¹¹²Sn in the d5/2–g7/2–s1/2–d3/2–h11/2 shell model with a Gaussian force

¹¹²Sn is modelled as twelve neutrons outside an inert ¹⁰⁰Sn core, in the finite basis of the orbits 1d5/2, 0g7/2, 2s1/2, 1d3/2 and 0h11/2 at ε = 0, 0.2, 2.4, 2.6 and 3 MeV. They interact only through the force v exp(−r₁₂²/(0.8 b)²), for oscillator orbitals of length b, with v = −40 MeV in spin singlets and 8 MeV in triplets. Bound the ground-state energy E, the lowest of 1.2×10⁷ levels.

Bounds are rounded outwards (lower ones down, upper ones up). Gaps come from the printed numbers, and each set of other percentages is rounded to sum to 100%, counting any unlisted rest.

Some diagonal elements of the interaction V, in MeV:
d5/2–d5/2, J = 0, 2, 4: −1.25, −0.35, −0.15
d5/2–g7/2, J = 1…6: 0.21, 0.06, 0.05, −0.11, −0.01, −0.52
d5/2–s1/2, J = 2, 3: −0.68, 0.13
g7/2–g7/2, J = 0, 2, 4, 6: −1.12, −0.39, −0.17, −0.07
g7/2–s1/2, J = 3, 4: 0.09, −0.26
s1/2–s1/2, J = 0: −1.29
Between J = 0 pairs in d5/2, g7/2, s1/2, d3/2, h11/2, V ≈ [−1.25, −0.56, −0.50, −1.15, −0.62; −0.56, −1.12, −0.24, −0.40, −1.41; −0.50, −0.24, −1.29, −0.41, −0.30; −1.15, −0.40, −0.41, −0.78, −0.56; −0.62, −1.41, −0.30, −0.56, −1.28].

Average over all determinants of (d5/2)⁶ (g7/2)⁶. Pair counts times means of the unrounded V are 15·(−0.2882) for d5/2–d5/2, 36·(−0.1356) for d5/2–g7/2 and 15·(−0.1933) for g7/2–g7/2. With Σε = 1.2, this centroid gives E ≤ −10.90.

H is the sum over 66 pairs of V + (ε₁ + ε₂)/11, whose lowest eigenvalues are at least −3.449 (J = 0⁺), −1.833 (J = 2⁺), −1.214 (J = 0⁺) and −1.138 (J = 4⁺). So E ≥ 66·(−3.449) ≥ −227.64. By Yang's bound one pair state holds at most 12·22/(2·32) = 33/8 pairs, so filling the multiplets gives E ≥ (33/8)·(−3.449) + (165/8)·(−1.833) + (33/8)·(−1.214) + (297/8)·(−1.138) ≥ −99.29.

Minimizing ⟨H⟩ over two-body density matrices that obey necessary conditions gives a lower bound. Coupled to good angular momentum, the matrix has 160 entries. D, Q and G require ⟨O†O⟩ ≥ 0 for O = aa, a†a† and a†a, and T1 and T2 require ⟨O†O + OO†⟩ ≥ 0 for a†a†a† and a†a†a, in blocks labelled by the rank and parity of O. Where a row's optimum clearly violates a block not yet imposed, one is named.
conditions | blocks, largest size | E ≥ | gap | violated eigenvalue | time
D | 17, 9 | −227.59 | 6547% | G(1⁺): −5.6 | 30 ms
DQ | 34, 9 | −227.39 | 6541% | G(1⁺): −5.0 | 60 ms
DG | 37, 14 | −15.09 | 29% | Q(2⁺): −0.032 | 0.1 s
DQG | 54, 14 | −15.08 | 28% | T2(7/2⁺): −0.11 | 0.1 s
+T1 | 81, 37 | −15.03 | 27% | T2(7/2⁺): −0.044 | 0.9 s
+T2 | 112, 118 | −14.54 | 12% | – | 12 s
From above, Hartree–Fock (0.2 s) gives −11.28 and seniority 0 (91 states, 90 ms) gives −14.16. So −14.54 ≤ E ≤ −14.16 MeV, with the lower bound from the +T2 row, whose own certificate isn't printed. Gaps to that upper bound are shares of 3.26 MeV, the trial state's gain below the centroid, and include that state's own error.

In the trial state, the DQG certificate's squares make up its gap of 0.92 MeV (D 48%, G 48%, Q 4%). Of its 20 G blocks, these matter most. Listed, from unrounded values, are the lowest eigenvalue at the DQ optimum, the MeV lost if the block is dropped, its squares' value in the trial state, and the main transitions in its leading square.
block | eigenvalue | loss | value | transitions
(1⁺) | −5.00 | 18 | 0.06 | 32% h11/2→h11/2, 22% d5/2→d5/2, 21% d3/2→d5/2
(3⁺) | −5.00 | 1.9 | 0.06 | 49% h11/2→h11/2, 24% d5/2→d5/2, 15% s1/2→d5/2
(2⁻) | −3.24 | 1.1 | 0.09 | 92% h11/2→g7/2, 8% g7/2→h11/2
(3⁻) | −3.56 | 0.36 | 0.06 | 50% h11/2→d5/2, 44% h11/2→g7/2
(2⁺) | −4.70 | 0.27 | 0.08 | 32% d3/2→d5/2, 26% s1/2→d5/2, 9% d3/2→g7/2
(4⁻) | −3.56 | 0.26 | 0.03 | 35% h11/2→d3/2, 34% h11/2→g7/2, 14% d3/2→h11/2
(5⁺) | −5.00 | 0.22 | 0.01 | 75% h11/2→h11/2, 10% d5/2→d5/2, 7% g7/2→d5/2
(5⁻) | −3.56 | 0.076 | 0.01 | 50% h11/2→g7/2, 20% h11/2→d3/2, 11% h11/2→s1/2

The orbits' occupations (uncertified), and the number of pairs in the fullest J = 0 state, with I the total spin:
optimum | d5/2 | g7/2 | s1/2 | d3/2 | h11/2 | pairs | ⟨I²⟩
DQ | 3.00 | 3.30 | 0.88 | 1.75 | 3.07 | 66.00 | −1951.2
DQG | 5.20 | 5.62 | 0.19 | 0.43 | 0.57 | 2.13 | 0.0
+T1 | 5.14 | 5.69 | 0.18 | 0.43 | 0.57 | 2.20 | 0.007
+T2 | 5.12 | 5.76 | 0.17 | 0.42 | 0.53 | 2.25 | 1.4
Hartree–Fock | 5.99 | 5.98 | 0.01 | 0.02 | 0 | 1.00 | 7.2
seniority 0 | 5.02 | 5.73 | 0.19 | 0.48 | 0.59 | 2.47 | 0

With ⟨H⟩ ≤ −14.16 added, the last rung proves that the lowest state has, on average, 4.15 to 5.78 nucleons in d5/2, 4.82 to 6.78 in g7/2, 0.00 to 0.69 in s1/2, 0.06 to 1.08 in d3/2 and 0.13 to 1.19 in h11/2. So d5/2 holds at least 0.22 fewer than the 6 of simple filling.